A Landau-level droplet of nine spin-polarized fermions at L = 49 with dipolar repulsion: bounds from smaller clusters

Nine spin-polarized fermions in the plane are restricted to one Landau level, with orbitals of angular momentum 0, 1, 2, … and total angular momentum L = 49, which leaves 94 states. A pair of relative angular momentum m (odd) has the energy V_m = 2(2m − 3)!!/(2m)!!, which is 1/r³ in the lowest level, scaled. Bound the least interaction energy E.

Bounds are rounded outwards (lower ones down, upper ones up), the certificate's constant down, and the first term of each S(x) up. Gaps come from the printed numbers.

The energy is Σ V_m n_m, where n_m ≥ 0 is the mean number of pairs with that m, so conditions on the n_m bound it from below. The m of the 36 pairs sum to 9/2 times the part of L that isn't in the centre of mass, so Σ m n_m ≤ 9·49/2 = 220.5, a mean m ≤ 49/8. The optimum, on the convex hull of V_m, is n₅ = 15.75 and n₇ = 20.25, with V₅ = 7/128 and V₇ = 33/1024, so E ≥ 15.75·(7/128) + 20.25·(33/1024) → 1.51.

The guiding-centre structure factor at wave number √x is a mean square. Averaged over directions, that says S(x) = 4.5 exp(x/2) + Σ n_m L_m(x) ≥ 0, with Laguerre's L_m. With the first term rounded up, that optimum has S(0.6) ≈ 6.08 + 15.75·(−0.534) + 20.25·(−0.504) ≈ −12.5. Imposing it at 19 points up to x = 5 gives 6.04, at n₁ ≈ 3.64, n₃ ≈ 17.02, n₉ ≈ 9.02, n₁₁ ≈ 2.53 and n₁₅ ≈ 3.79 (rounded afterwards). The rounded certificate is V_m ≥ 0.8028 − 0.06124 m + 1.068 L_m(0.6) + 0.234 L_m(1.5) + 0.05182 L_m(2) for m = 1, 3, …, 49, so E ≥ 36·0.8028 − 0.06124·220.5 − 1.068·6.08 − 0.234·9.53 − 0.05182·12.24 ≥ 6.03. The unrounded certificate, which isn't printed, proves the stronger 6.04.

Clusters give another bound. Let e_k(M) be the least energy of k particles with angular momentum M. Any k of the nine have the same energy per pair as the whole, and a mean internal M ≤ 49(k − 1)/8, so the lower convex hull of e_k over all M ≤ 49 bounds that energy. Only M near the mean are listed, but the hull also takes in the others, bounded by diagonalization or by the hull for k − 1.
k = 3, mean M ≤ 49/4: for M = 8 to 17, e₃ ≥ 0.8276, 0.252, 0.252, 0.2473, 0.1508, 0.1508, 0.1508, 0.1009, 0.1009, 0.1009. The hull rests on M = 12 and 15, so E ≥ (36/3)·[(11/12)·0.1508 + (1/12)·0.1009] ≥ 1.75.
k = 4, mean M ≤ 147/8: for M = 14 to 23, e₄ ≥ 0.914, 0.914, 0.914, 0.914, 0.4062, 0.4062, 0.3938, 0.3708, 0.2854, 0.2854. The hull rests on M = 18 and 22, so E ≥ (36/6)·[(29/32)·0.4062 + (3/32)·0.2854] ≥ 2.36.
k = 5, mean M ≤ 49/2: for M = 20 to 29, e₅ ≥ 1.9835, 1.9835, 1.6426, 1.6426, 1.641, 1.074, 1.074, 1.0551, 1.0537, 1.0416. The hull rests on M = 20 and 25, so E ≥ (36/10)·[(1/10)·1.9835 + (9/10)·1.074] ≥ 4.19.
k = 6, mean M ≤ 245/8: for M = 26 to 35, e₆ ≥ 3.6194, 3.3305, 3.3305, 3.0272, 2.4471, 2.4471, 2.4471, 2.1144, 2.1144, 1.7007. The hull rests on M = 30 and 35, so E ≥ (36/15)·[(7/8)·2.4471 + (1/8)·1.7007] ≥ 5.64.
k = 7, mean M ≤ 147/4: for M = 32 to 41, e₇ ≥ 5.5265, 4.9788, 4.9788, 4.8001, 4.3701, 4.3701, 4.1076, 3.5465, 3.5465, 3.3928. The hull rests on M = 33 and 39, so E ≥ (36/21)·[(3/8)·4.9788 + (5/8)·3.5465] ≥ 7.00.
k = 8, mean M ≤ 343/8: for M = 38 to 47, e₈ ≥ 7.9203, 7.6165, 7.0891, 6.9735, 6.5424, 6.5424, 6.392, 6.0048, 5.4649, 5.4649. The hull rests on M = 42 and 46, so E ≥ (36/28)·[(25/32)·6.5424 + (7/32)·5.4649] ≥ 8.10.

From above, the best single configuration, in the orbitals 0, 1, 3, 5, 6, 7, 8, 9, 10, has n₁, n₃, …, n₁₅ ≈ 8.34, 7.44, 5.59, 4.09, 2.85, 2.72, 2.07, 1.65 and, from all its unrounded n_m, E ≤ 9.87. Diagonalization gives 7.46, 7.91, 5.90, 4.32, 2.92, 2.38, 2.03, 1.54 and E ≤ 9.07.
bound | largest matrix | E ≥ | gap/9.07 | time
pairs | 1 | 1.51 | 83% | –
pairs and S(x) | 1 | 6.04 | 33% | 30 ms
k = 3 | 24 | 1.75 | 81% | 10 ms
k = 4 | 120 | 2.36 | 74% | 40 ms
k = 5 | 480 | 4.19 | 54% | 0.2 s
k = 6 | 811 | 5.64 | 38% | 0.5 s
k = 7 | 1367 | 7.00 | 23% | 2 s
k = 8 | 525 | 8.10 | 11% | 0.2 s

For L = 46 to 51, the best of these methods, rerun at each L, put E in [9.02, 10.11], [8.71, 9.77], [8.41, 9.27], [8.10, 9.07], [7.80, 8.64], [7.50, 8.58].